BN¹¹⁺ at a bond length of 0.4: bounding the mean distance from the nucleus of charge 7 from both sides by a moment bootstrap

An electron moves around two fixed nuclei on the z axis: A, of charge 7, at z = −0.2, and B, of charge 5, at z = 0.2. Its distances are a from A and b from B. E is the ground-state energy. In atomic units, without the constant Coulomb energy between A and B,
  H = −∇²/2 + V, with V = −7/a − 5/b.
Take it as known from a trial state that E ≤ −38.186. The trial state's other means are not bounds, however. The task is to bound the mean distance from the nucleus of charge 7 in the exact state, without a basis set.

The configurations are |a − b| ≤ 0.4 ≤ a + b. Let c = (a² + b² − 0.16)/(2ab), the cosine of the angle between the directions to A and B. The lowest state is unique and has no nodes, so it is a function of a and b. With Δ = ∇²,
  |∇a|² = 1, |∇b|² = 1, ∇a·∇b = c, Δa = 2/a, Δb = 2/b.
The quantity to bound is the mean of O = a. In the trial state, which comes from a large variational calculation, this mean is about 0.235 (computed).

Let ψ be the lowest state, ⟨X⟩ the mean of X with weight |ψ|², and g = ∇ ln ψ. For any function f, ⟨f(H − E)⟩ = 0, which after integrating by parts reads
  ⟨f|g|²/2 + f(V − E) − Δf/4⟩ = 0.
For any vector field Y, integrating by parts gives
  ⟨Y·g + div Y/2⟩ = 0,
where div(h∇v) = ∇h·∇v + hΔv. Here Y and ∇f must stay bounded near the charges, have no jumps, and grow at most like a power, so that no boundary term is left. The bootstrap keeps a few of these identities, forgets that they come from a wave function, and allows any probability distribution of the configuration and of g that satisfies them. The bound is the most extreme mean of any allowed distribution. An identity that this distribution already satisfies can't improve it alone. One that it violates may not either, if other distributions tie with it. To prove a bound, add the identities with multipliers, so that f and Y become sums. Completing the square in g gives
  ⟨f(V − E) − Δf/4 + div Y/2 − |Y|²/(2f)⟩ ≤ 0, provided that f ≥ 0.
As f ≥ 0, this stays true with E raised to −38.186. Call the function in these brackets U. Then if O + U ≥ C everywhere, ⟨O⟩ ≥ C, and if O − U ≤ C everywhere, ⟨O⟩ ≤ C. “Proved” means that this was verified rigorously for all configurations by Bernstein subdivision. Proved bounds are rounded outwards. Limits are for ε → 0⁺, and a vanishing probability can still add to a mean that is large there. The distributions are rounded, so they meet even the kept identities only to within about 3% of their terms.

Each round scans a list of 27 simple identities (28 for the upper bound) for single additions, taking each f with its matching Y. It also looks for groups, by adding all the identities up to some degree and, if they gain, dropping the least useful in turn. It sets aside additions that gain too little, are numerically doubtful, or would bring more than 6 new identities or 14 in all. Of the rest it keeps the one with the largest estimate of ln(old gap/new gap)/(n + 1), even if another has a better bound. Here n is the number of identities added, and the gap is to the trial state's mean of O. Any other additions shown are picked afterwards, and only if their bounds are worse and don't nearly tie. The tests on the distributions also come afterwards, and play no part in the choice.

First the lower bound. Start with (1), (2) and (3):
  (1) f = 1: ⟨|g|²⟩/2 − 7⟨1/a⟩ − 5⟨1/b⟩ − E = 0.
  (2) Y = ∇a: ⟨∇a·g⟩ + ⟨1/a⟩ = 0.
  (3) Y = ∇b: ⟨∇b·g⟩ + ⟨1/b⟩ = 0.
With f = 0.0002 and Y = 0.003∇a + 0.001∇b, ⟨O⟩ ≥ 0.047 is proved.
The allowed distribution with the smallest ⟨O⟩ is about this one (computed), which no wave function has:
  probability 1 at a = 0.049, b = 0.449 (on the axis, on the side of A), with g = −15∇a − 5∇b
  probability 18ε at a = 0.4 + ε, b = ε (at B), with g = −15∇a − 5∇b

Round 1. Some of the candidate identities, tested on this distribution with E = −38.186:
  (4) f = b: ⟨b|g|²⟩/2 − ⟨1/b⟩/2 − 5 − 7⟨b/a⟩ − E⟨b⟩ = 0.
    Here the left side is 89.8 − 10.1 − 5.0 − 64.1 + 17.1 ≈ 27.7.
  (5) Y = b∇a: ⟨b∇a·g⟩ + ⟨b/a⟩ + ⟨c⟩/2 = 0.
    Here the left side is −8.98 + 9.16 + 0.50 ≈ 0.68.
  (6) f = a: ⟨a|g|²⟩/2 − ⟨1/a⟩/2 − 7 − 5⟨a/b⟩ − E⟨a⟩ = 0.
    Here the left side is 9.8 − 10.2 − 7.0 − 36.5 + 1.9 ≈ −42.0.
  (7) f = ab: ⟨ab|g|²⟩/2 − ⟨a/b⟩/2 − ⟨b/a⟩/2 − 5⟨a⟩ − 7⟨b⟩ − ⟨c⟩/2 − E⟨ab⟩ = 0.
    Here the left side is 4.40 − 3.65 − 4.58 − 0.25 − 3.14 − 0.50 + 0.84 ≈ −6.88.
  (8) Y = ab∇a: ⟨ab∇a·g⟩ + 3⟨b⟩/2 + ⟨ac⟩/2 = 0.
    Here the left side is −0.440 + 0.674 + 0.025 ≈ 0.259.
  (9) Y = ab∇b: ⟨ab∇b·g⟩ + 3⟨a⟩/2 + ⟨bc⟩/2 = 0.
    Here the left side is −0.440 + 0.074 + 0.225 ≈ −0.141.
  (10) f = b²: ⟨b²|g|²⟩/2 − 3/2 − 7⟨b²/a⟩ − 5⟨b⟩ − E⟨b²⟩ = 0.
    Here the left side is 40.3 − 1.5 − 28.8 − 2.2 + 7.7 ≈ 15.5.
  (11) Y = b²∇a: ⟨b²∇a·g⟩ + ⟨b²/a⟩ + ⟨bc⟩ = 0.
    Here the left side is −4.03 + 4.11 + 0.45 ≈ 0.53.
  (12) Y = b²∇b: ⟨b²∇b·g⟩ + 2⟨b⟩ = 0.
    Here the left side is −4.03 + 0.90 ≈ −3.13.
Adding identities to those kept so far would give (computed):
  (4), (5) and (6): ⟨O⟩ ≥ 0.183
  (7), (8) and (9): ⟨O⟩ ≥ 0.086
  (10), (11) and (12): ⟨O⟩ ≥ 0.121
Keep (4), (5) and (6). Leaving one of them out would give, for example (computed):
  (4) and (6) alone: ⟨O⟩ ≥ 0.085
  (4) and (5) alone: ⟨O⟩ ≥ 0.145
With f = 0.00633 − 0.0096a + 0.0442b and Y = (0.007 + 0.4b)∇a + 0.0415∇b, ⟨O⟩ ≥ 0.182 is proved.
The allowed distribution with the smallest ⟨O⟩ is about this one (computed), which no wave function has:
  probability 0.468 at a = 0.126, b = 0.526 (on the axis, on the side of A), with g = −7.66∇a − 1.5∇b
  probability 0.37 at a = 0.113, b = 0.287 (between A and B, on the side of A), with g = −6.79∇a − 2.31∇b
  probability 0.11 at a = 0.51, b = 0.11 (on the axis, on the side of B), with g = −8.1∇a − 6.59∇b
  probability 0.052 at a = 0.35, b = 0.05 (between A and B, on the side of B), with g = −5.21∇a − 8.01∇b
  probability 0.0096ε at a = 1/ε + 0.4, b = 1/ε (far away, on the axis, on the side of B), with g = −11.6∇a

Round 2. Some of the candidate identities, tested on this distribution with E = −38.186:
  (10) as above.
    Here the left side tends to +∞.
  (11) as above.
    Here the left side tends to −∞.
  (12) as above.
    Here the left side tends to −∞.
  (13) f = a³: ⟨a³|g|²⟩/2 − 3⟨a⟩ − 5⟨a³/b⟩ − 7⟨a²⟩ − E⟨a³⟩ = 0.
    Here the left side tends to +∞.
  (14) Y = a³∇a: ⟨a³∇a·g⟩ + 5⟨a²⟩/2 = 0.
    Here the left side tends to −∞.
  (15) Y = a³∇b: ⟨a³∇b·g⟩ + ⟨a³/b⟩ + 3⟨a²c⟩/2 = 0.
    Here the left side tends to −∞.
  (16) Y = a∇a: ⟨a∇a·g⟩ + 3/2 = 0.
    Here the left side is −1.61 + 1.50 ≈ −0.11.
  (17) Y = a∇b: ⟨a∇b·g⟩ + ⟨a/b⟩ + ⟨c⟩/2 = 0.
    Here the left side is −1.34 + 1.13 + 0.08 ≈ −0.13.
Adding identities to those kept so far would give (computed):
  (10), (11) and (12): ⟨O⟩ ≥ 0.189
  (13), (14) and (15): ⟨O⟩ ≥ 0.200
  (16): ⟨O⟩ ≥ 0.185
  (17): ⟨O⟩ ≥ 0.184
Keep (13), (14) and (15). Leaving one of them out would give, for example (computed):
  (13) and (14) alone: ⟨O⟩ ≥ 0.197
  (13) and (15) alone: ⟨O⟩ ≥ 0.196
With f = 0.00806 − 0.0154a + 0.035b + 0.01a³ and Y = (0.027 + 0.3b − 0.18a³)∇a + (0.033 + 0.1a³)∇b, ⟨O⟩ ≥ 0.198 is proved.
The allowed distribution with the smallest ⟨O⟩ is left out, because once rounded it would make an addition that gains look useless.

Round 3. Some of the candidate identities:
  (18) Y = b∇b: ⟨b∇b·g⟩ + 3/2 = 0.
Adding identities to those kept so far would give (computed):
  (16): ⟨O⟩ ≥ 0.201
  (16) and (18): ⟨O⟩ ≥ 0.214
  (18): ⟨O⟩ ≥ 0.207
Keep (16) and (18). With f = 0.026996 − 0.0572a + 0.023b + 0.022a³ and Y = (0.1294 − 0.3a + 0.24b + 0.1a³)∇a + (0.0527 − 0.04b − 0.1a³)∇b, ⟨O⟩ ≥ 0.213 is proved.
The allowed distribution with the smallest ⟨O⟩ is about this one (computed), which no wave function has:
  probability 0.522 at a = 0.138, b = 0.394 (on the side of A), with g = −6.48∇a − 1.3∇b
  probability 0.31 at a = 0.32, b = 0.48 (on the side of A), with g = −7.43∇a − 1.5∇b
  probability 0.1 at a = 0.32, b = 0.08 (between A and B, on the side of B), with g = −4.97∇a − 4.11∇b
  probability 0.053 at a = 0.03, b = 0.43 (on the axis, on the side of A), with g = −6.36∇a − ∇b
  probability 0.015 at a = 0.56, b = 0.16 (on the axis, on the side of B), with g = −6.92∇a − 11.5∇b

Round 4. Some of the candidate identities, tested on this distribution with E = −38.186:
  (17) as above.
    Here the left side is −0.857 + 0.846 + 0.105 ≈ 0.094.
  (19) Y = a²∇a: ⟨a²∇a·g⟩ + 2⟨a⟩ = 0.
    Here the left side is −0.425 + 0.426 ≈ 0.001.
Adding identities to those kept so far would give (computed):
  (17): ⟨O⟩ ≥ 0.2174
  (19): no gain (meaning under about 1% of what is left to gain)
Keep (17). With f = 0.03278 − 0.07a + 0.024b + 0.037a³ and Y = (0.1746 − 0.4a + 0.22b + 0.2a³)∇a + (0.047 + 0.05a − 0.03b − 0.2a³)∇b, ⟨O⟩ ≥ 0.2166 is proved.

Now the upper bound. Start with (1), (2) and (3).
No bound is found with these alone, so the search first adds (6) and (17).
With f = 0.0002 + 0.0405a and Y = 0.031∇a + (0.21a − 0.002)∇b, ⟨O⟩ ≤ 0.322 is proved.
The allowed distribution with the largest ⟨O⟩ is about this one (computed), which no wave function has:
  probability 0.87 at a = 0.144, b = 0.544 (on the axis, on the side of A), with g = −5.14∇a − 4.68∇b
  probability 0.13 at a = 0.0255, b = 0.3745 (between A and B, on the side of A), with g = −25.1∇a − 2.7∇b
  probability 3.9ε at a = 0.4 + ε, b = ε (at B), with g = −1.89∇a − 5∇b
  probability 0.19ε at a = 1/ε, b = 1/ε + 0.4 (far away, on the axis, on the side of A), with g = −5.19∇b

Round 1. Some of the candidate identities, tested on this distribution with E = −38.186:
  (4) as above.
    Here the left side is 37.6 − 2.9 − 5.0 − 36.4 + 27.2 ≈ 20.5.
  (5) as above.
    Here the left side is −6.72 + 5.20 + 0.37 ≈ −1.15.
  (18) as above.
    Here the left side is −4.54 + 1.50 ≈ −3.04.
  (16) as above.
    Here the left side is −2.29 + 1.50 ≈ −0.79.
  (20) f = a²: ⟨a²|g|²⟩/2 − 3/2 − 5⟨a²/b⟩ − 7⟨a⟩ − E⟨a²⟩ = 0.
    Here the left side tends to +∞.
  (19) as above.
    Here the left side tends to −∞.
  (21) Y = a²∇b: ⟨a²∇b·g⟩ + ⟨a²/b⟩ + ⟨ac⟩ = 0.
    Here the left side tends to −∞.
Adding identities to those kept so far would give (computed):
  (4), (5) and (18): ⟨O⟩ ≤ 0.291
  (16): ⟨O⟩ ≤ 0.303
  (19), (20) and (21): ⟨O⟩ ≤ 0.282
  (18): ⟨O⟩ ≤ 0.313
  (5): ⟨O⟩ ≤ 0.316
Keep (19), (20) and (21). Leaving one of them out would give, for example (computed):
  (19) and (20) alone: ⟨O⟩ ≤ 0.310
  (20) and (21) alone: ⟨O⟩ ≤ 0.291
With f = 0.00406 + 0.017a + 0.0721a² and Y = (0.0378 + 0.13a²)∇a + (0.004 + 0.07a + 0.5a²)∇b, ⟨O⟩ ≤ 0.284 is proved.
The allowed distribution with the largest ⟨O⟩ is left out, because once rounded it would make an addition that gains look useless.

Round 2. Adding identities to those kept so far would give (computed):
  (16): ⟨O⟩ ≤ 0.281
  (11): ⟨O⟩ ≤ 0.268
  (4): ⟨O⟩ ≤ 0.258
  (12): ⟨O⟩ ≤ 0.266
  (5): ⟨O⟩ ≤ 0.265
Keep (4). With f = 0.00739 + 0.0115a + 0.004b + 0.082a² and Y = (0.0687 + 0.11a²)∇a + (0.0048 + 0.067a + 0.6a²)∇b, ⟨O⟩ ≤ 0.259 is proved.
The allowed distribution with the largest ⟨O⟩ is about this one (computed), which no wave function has:
  probability 0.616 at a = 0.16, b = 0.364 (on the side of A), with g = −5.59∇a − 2.42∇b
  probability 0.35 at a = 0.406, b = 0.374 (on the side of B), with g = −3.21∇a − 4.84∇b
  probability 0.025 at a = 0.73, b = 0.33 (on the axis, on the side of B), with g = −2.09∇a − 6.14∇b
  probability 0.009 at a = 0.01, b = 0.41 (on the axis, on the side of A), with g = −7.51∇a − 0.6∇b
  probability 1.2ε at a = 0.4 + ε, b = ε (at B), with g = −3.44∇a − 5.08∇b

Round 3. Some of the candidate identities, tested on this distribution with E = −38.186:
  (12) as above.
    Here the left side is −0.537 + 0.734 ≈ 0.197.
  (7) as above.
    Here the left side is 2.15 − 0.59 − 1.05 − 1.30 − 2.57 − 0.10 + 3.63 ≈ 0.17.
  (8) as above.
    Here the left side is −0.542 + 0.551 + 0.042 ≈ 0.051.
  (5) as above.
    Here the left side is −2.06 + 2.10 + 0.10 ≈ 0.14.
  (16) as above.
    Here the left side is −1.48 + 1.50 ≈ 0.02.
  (9) as above.
    Here the left side is −0.472 + 0.389 + 0.035 ≈ −0.048.
Adding identities to those kept so far would give (computed):
  (12): ⟨O⟩ ≤ 0.2578
  (5): ⟨O⟩ ≤ 0.2567
  (16): ⟨O⟩ ≤ 0.2579
  (7), (8) and (9): ⟨O⟩ ≤ 0.2483
Keep (7), (8) and (9). Leaving one of them out would give, for example (computed):
  (7) and (8) alone: ⟨O⟩ ≤ 0.2559
  (7) and (9) alone: ⟨O⟩ ≤ 0.2538
With f = 0.01282 + 0.04a − 0.001b + 0.055a² − 0.018ab and Y = (0.1034 + 0.01a² + 0.3ab)∇a + (0.0121 + 0.26a + 0.45a² − 0.45ab)∇b, ⟨O⟩ ≤ 0.249 is proved.
One more round was tried, but did not end in a better proved bound.

Together, 0.2166 ≤ ⟨O⟩ ≤ 0.249.